Five particles on a line with contact forces, of masses 2, 2, 2, 1 and 1

In the 1D continuum (ħ = 1), five particles with masses 2, 2, 2, 1 and 1 have
H = p₁²/4 + p₂²/4 + p₃²/4 + p₄²/2 + p₅²/2 + δ(x₁₂) + δ(x₁₃) − 4δ(x₁₅) + δ(x₂₃) − 4δ(x₂₅) − 4δ(x₃₅) − δ(x₄₅).
E is the bottom of the spectrum at zero total momentum, with no exchange symmetry imposed. Here xᵢⱼ = xᵢ − xⱼ.

Final and intermediate bounds are rounded outwards (lower ones down, upper ones up). Percentage gaps come from the printed bounds.

1. Pairs. If the momentum k is conjugate to a separation x, the lowest level of ak² − gδ(x) is −g²/(4a). A sum of such terms is at least the sum of their minima, and repulsions can be dropped. If each particle splits its kinetic energy equally among its attractive pairs, they get a = 3/8, 3/8, 3/8, 5/8, and E ≥ −(3·16/(3/8) + 1/(5/8))/4 = −32.4.

2. Local energy. The kinks of ψ = exp(−(1/6)(−6|x₁₂| − 6|x₁₃| + 16|x₁₅| − 6|x₂₃| + 16|x₂₅| + 16|x₃₅| + 3|x₄₅|)) cancel every δ. With the particles in a given order, ψ decays along each gap at a rate that sums the coefficients across it. Let Q = Σ (change of rate at a particle)²/(its mass). With rates in units of 1/6, Hψ/ψ = −(1/72)Q. Up to symmetry the orders are
12345: rates 4, 20, 48, 51; Q = 4²/2 + 16²/2 + 28²/2 + 3² + 51² = 3138
12354: rates 4, 20, 48, 3; Q = 4²/2 + 16²/2 + 28²/2 + 45² + 3² = 2562
12435: rates 4, 20, 23, 51; Q = 4²/2 + 16²/2 + 3² + 28²/2 + 51² = 3138
12453: rates 4, 20, 23, 4; Q = 4²/2 + 16²/2 + 3² + 19² + 4²/2 = 514
12534: rates 4, 20, 7, 3; Q = 4²/2 + 16²/2 + 13² + 4²/2 + 3² = 322
12543: rates 4, 20, 7, 4; Q = 4²/2 + 16²/2 + 13² + 3² + 4²/2 = 322
14235: rates 4, 7, 23, 51; Q = 4²/2 + 3² + 16²/2 + 28²/2 + 51² = 3138
14253: rates 4, 7, 23, 4; Q = 4²/2 + 3² + 16²/2 + 19² + 4²/2 = 514
15234: rates 4, 23, 7, 3; Q = 4²/2 + 19² + 16²/2 + 4²/2 + 3² = 514
41235: rates 3, 7, 23, 51; Q = 3² + 4²/2 + 16²/2 + 28²/2 + 51² = 3138
By Barta's inequality a worst order, 12345, gives E ≥ −(1/72)·3138 = −523/12 ≥ −43.59.

3. The same ψ as a trial state. An order's weight is its relative multiplicity (1 unless marked) over the product of its rates:
Σ weights = 1/195840 + 1/11520 + 1/93840 + 1/7360 + 1/1680 + 1/2240 + 1/32844 + 1/2576 + 1/1932 + 1/24633 = 13/5760 ≤ 0.0022570,
Σ weights·Q = 3138/195840 + 2562/11520 + 3138/93840 + 514/7360 + 322/1680 + 322/2240 + 3138/32844 + 514/2576 + 514/1932 + 3138/24633 ≥ 1.3656,
so E ≤ −(1/72)·1.3656/0.0022570 ≤ −8.40.

Result: −32.4 ≤ E ≤ −8.40. Relative to the trial state's total binding, 8.40, the gaps are 286% (equal shares) and 419% (local energy). Orders equivalent to 12345 hold 0.23% of ψ², and those equivalent to 12534, with the largest weight, hold 26.4%.

The same argument bounds each pair of fragments. Their largest Q (0 for one without attraction) add up to one of these values, each shown for one split:
2345 and 1: 10²/2 + 22²/2 + 3² + 35² = 1526
1235 and 4: 4²/2 + 16²/2 + 28²/2 + 48² = 2832
1234 and 5: 0
345 and 12: 16²/2 + 3² + 19² = 498
235 and 14: 10²/2 + 22²/2 + 32² = 1316
234 and 15: 16²/2 + 16² = 384
123 and 45: 3² + 3² = 18
So the break-up threshold is at least −(1/72)·2832 ≥ −39.34, which is too low for −8.40 to prove binding.

Second case. Five particles with masses 1, 1, 2, 2 and 2 have
H = p₁²/2 + p₂²/2 + p₃²/4 + p₄²/4 + p₅²/4 − 4δ(x₁₂) − δ(x₁₃) − δ(x₁₄) − δ(x₁₅) − δ(x₂₃) − δ(x₂₄) − δ(x₂₅) − 3δ(x₃₄) − 2δ(x₃₅) − 2δ(x₄₅).

1. Pairs. If each particle splits its kinetic energy equally among its pairs, they get a = 1/4, 3/16, 3/16, 3/16, 3/16, 3/16, 3/16, 1/8, 1/8, 1/8, and E ≥ −(16/(1/4) + 6/(3/16) + 9/(1/8) + 2·4/(1/8))/4 = −58.

2. Local energy. The kinks of ψ = exp(−(1/3)(6|x₁₂| + 2|x₁₃| + 2|x₁₄| + 2|x₁₅| + 2|x₂₃| + 2|x₂₄| + 2|x₂₅| + 9|x₃₄| + 6|x₃₅| + 6|x₄₅|)) cancel every δ. With rates in units of 1/3, Hψ/ψ = −(1/18)Q. Up to symmetry, with relative multiplicities marked ×, the orders are
12345 (×2): rates 12, 12, 23, 16; Q = 12² + 11²/2 + 7²/2 + 16²/2 = 357
12354 (×2): rates 12, 12, 23, 19; Q = 12² + 11²/2 + 4²/2 + 19²/2 = 393
12534 (×2): rates 12, 12, 20, 19; Q = 12² + 8²/2 + 1²/2 + 19²/2 = 357
13245 (×2): rates 12, 27, 23, 16; Q = 12² + 15²/2 + 4² + 7²/2 + 16²/2 = 425
13254 (×2): rates 12, 27, 23, 19; Q = 12² + 15²/2 + 4² + 4²/2 + 19²/2 = 461
13425 (×2): rates 12, 27, 24, 16; Q = 12² + 15²/2 + 3²/2 + 8² + 16²/2 = 453
13452 (×2): rates 12, 27, 24, 12; Q = 12² + 15²/2 + 3²/2 + 12²/2 + 12² = 477
13524 (×2): rates 12, 27, 27, 19; Q = 12² + 15²/2 + 8² + 19²/2 = 501
13542: rates 12, 27, 27, 12; Q = 12² + 15²/2 + 15²/2 + 12² = 513
15234 (×2): rates 12, 24, 20, 19; Q = 12² + 12²/2 + 4² + 1²/2 + 19²/2 = 413
15324 (×2): rates 12, 24, 27, 19; Q = 12² + 12²/2 + 3²/2 + 8² + 19²/2 = 465
31245 (×2): rates 19, 27, 23, 16; Q = 19²/2 + 8² + 4² + 7²/2 + 16²/2 = 413
31254 (×2): rates 19, 27, 23, 19; Q = 19²/2 + 8² + 4² + 4²/2 + 19²/2 = 449
31425 (×2): rates 19, 27, 24, 16; Q = 19²/2 + 8² + 3²/2 + 8² + 16²/2 = 441
31524: rates 19, 27, 27, 19; Q = 19²/2 + 8² + 8² + 19²/2 = 489
34125 (×2): rates 19, 20, 24, 16; Q = 19²/2 + 1²/2 + 4² + 8² + 16²/2 = 389
By Barta's inequality the worst order, 13542, gives E ≥ −(1/18)·513 = −28.5.

3. The same ψ as a trial state.
Σ weights = 2/52992 + 2/62928 + 2/54720 + 2/119232 + 2/141588 + 2/124416 + 2/93312 + 2/166212 + 1/104976 + 2/109440 + 2/147744 + 2/188784 + 2/224181 + 2/196992 + 1/263169 + 2/145920 ≤ 0.00027503,
Σ weights·Q = 714/52992 + 786/62928 + 714/54720 + 850/119232 + 922/141588 + 906/124416 + 954/93312 + 1002/166212 + 513/104976 + 826/109440 + 930/147744 + 826/188784 + 898/224181 + 882/196992 + 489/263169 + 778/145920 ≥ 0.11496,
so E ≤ −(1/18)·0.11496/0.00027503 ≤ −23.22.

Result: −28.5 ≤ E ≤ −23.22. Relative to the trial state's total binding, 23.22, the gaps are 150% (equal shares) and 22.7% (local energy). Orders equivalent to 13542 hold 3.5% of ψ², and those equivalent to 12345, with the largest weight, hold 13.7%.

The same argument bounds each pair of fragments. Their largest Q add up to one of these values, each shown for one split:
2345 and 1: 17²/2 + 2² + 2²/2 + 17²/2 = 295
1245 and 3: 10² + 6²/2 + 6²/2 + 10² = 236
1234 and 5: 10² + 9²/2 + 9²/2 + 10² = 281
345 and 12: 15²/2 + 15²/2 + 6² + 6² = 297
245 and 13: 8²/2 + 8²/2 + 2² + 2²/2 = 70
234 and 15: 11²/2 + 11²/2 + 2² + 2²/2 = 127
125 and 34: 8² + 8² + 9²/2 + 9²/2 = 209
124 and 35: 8² + 8² + 6²/2 + 6²/2 = 164
So the break-up threshold is at least −(1/18)·297 = −16.5, and the cluster is bound by at least 6.72.

Third case. Five particles with masses 2, 2, 1, 1 and 2 have
H = p₁²/4 + p₂²/4 + p₃²/2 + p₄²/2 + p₅²/4 − δ(x₁₂) − 3δ(x₁₃) − 3δ(x₁₄) − δ(x₁₅) − 3δ(x₂₃) − 3δ(x₂₄) − δ(x₂₅) − 2δ(x₃₄) − 4δ(x₃₅) − 4δ(x₄₅).

1. Pairs. If each particle splits its kinetic energy equally among its pairs, they get a = 1/8, 3/16, 3/16, 1/8, 3/16, 3/16, 1/8, 1/4, 3/16, 3/16, and E ≥ −(3/(1/8) + 4·9/(3/16) + 4/(1/4) + 2·16/(3/16))/4 = −302/3 ≥ −100.67.

2. Local energy. The kinks of ψ = exp(−(1/3)(3|x₁₂| + 6|x₁₃| + 6|x₁₄| + 3|x₁₅| + 6|x₂₃| + 6|x₂₄| + 3|x₂₅| + 3|x₃₄| + 8|x₃₅| + 8|x₄₅|)) cancel every δ. With rates in units of 1/3, Hψ/ψ = −(1/18)Q. Up to symmetry, with relative multiplicities marked ×, the orders are
12345 (×2): rates 18, 30, 29, 22; Q = 18²/2 + 12²/2 + 1² + 7² + 22²/2 = 526
12354 (×2): rates 18, 30, 29, 23; Q = 18²/2 + 12²/2 + 1² + 6²/2 + 23² = 782
12534 (×2): rates 18, 30, 40, 23; Q = 18²/2 + 12²/2 + 10²/2 + 17² + 23² = 1102
13245 (×2): rates 18, 29, 29, 22; Q = 18²/2 + 11² + 7² + 22²/2 = 574
13254 (×2): rates 18, 29, 29, 23; Q = 18²/2 + 11² + 6²/2 + 23² = 830
13425 (×2): rates 18, 29, 34, 22; Q = 18²/2 + 11² + 5² + 12²/2 + 22²/2 = 622
13452 (×2): rates 18, 29, 34, 18; Q = 18²/2 + 11² + 5² + 16²/2 + 18²/2 = 598
13524 (×2): rates 18, 29, 29, 23; Q = 18²/2 + 11² + 6²/2 + 23² = 830
13542: rates 18, 29, 29, 18; Q = 18²/2 + 11² + 11² + 18²/2 = 566
15234 (×2): rates 18, 34, 40, 23; Q = 18²/2 + 16²/2 + 6²/2 + 17² + 23² = 1126
15324 (×2): rates 18, 34, 29, 23; Q = 18²/2 + 16²/2 + 5² + 6²/2 + 23² = 862
31245 (×2): rates 23, 29, 29, 22; Q = 23² + 6²/2 + 7² + 22²/2 = 838
31254 (×2): rates 23, 29, 29, 23; Q = 23² + 6²/2 + 6²/2 + 23² = 1094
31425 (×2): rates 23, 29, 34, 22; Q = 23² + 6²/2 + 5² + 12²/2 + 22²/2 = 886
31524: rates 23, 29, 29, 23; Q = 23² + 6²/2 + 6²/2 + 23² = 1094
34125 (×2): rates 23, 40, 34, 22; Q = 23² + 17² + 6²/2 + 12²/2 + 22²/2 = 1150
By Barta's inequality the worst order, 34125, gives E ≥ −(1/18)·1150 = −575/9 ≥ −63.89.

3. The same ψ as a trial state.
Σ weights = 2/344520 + 2/360180 + 2/496800 + 2/333036 + 2/348174 + 2/390456 + 2/319464 + 2/348174 + 1/272484 + 2/563040 + 2/408204 + 2/425546 + 2/444889 + 2/498916 + 1/444889 + 2/688160 ≤ 0.000074740,
Σ weights·Q = 1052/344520 + 1564/360180 + 2204/496800 + 1148/333036 + 1660/348174 + 1244/390456 + 1196/319464 + 1660/348174 + 566/272484 + 2252/563040 + 1724/408204 + 1676/425546 + 2188/444889 + 1772/498916 + 1094/444889 + 2300/688160 ≥ 0.060254,
so E ≤ −(1/18)·0.060254/0.000074740 ≤ −44.78.

Result: −63.89 ≤ E ≤ −44.78. Relative to the trial state's total binding, 44.78, the gaps are 125% (equal shares) and 42.7% (local energy). Orders equivalent to 34125 hold 3.9% of ψ², and those equivalent to 13452, with the largest weight, hold 8.4%.

The same argument bounds each pair of fragments. Their largest Q add up to one of these values, each shown for one split:
2345 and 1: 17² + 11² + 9²/2 + 19²/2 = 631
1245 and 3: 20² + 6²/2 + 14²/2 = 516
1234 and 5: 15²/2 + 9²/2 + 9² + 15² = 459
345 and 12: 11² + 5² + 16²/2 + 3²/2 + 3²/2 = 283
245 and 13: 14² + 3²/2 + 11²/2 + 6²/2 + 6² = 315
234 and 15: 12²/2 + 3² + 9² + 3²/2 + 3²/2 = 171
125 and 34: 6²/2 + 6²/2 + 3² + 3² = 54
124 and 35: 9²/2 + 3²/2 + 12² + 8² + 8²/2 = 285
So the break-up threshold is at least −(1/18)·631 ≥ −35.06, and the cluster is bound by at least 9.72.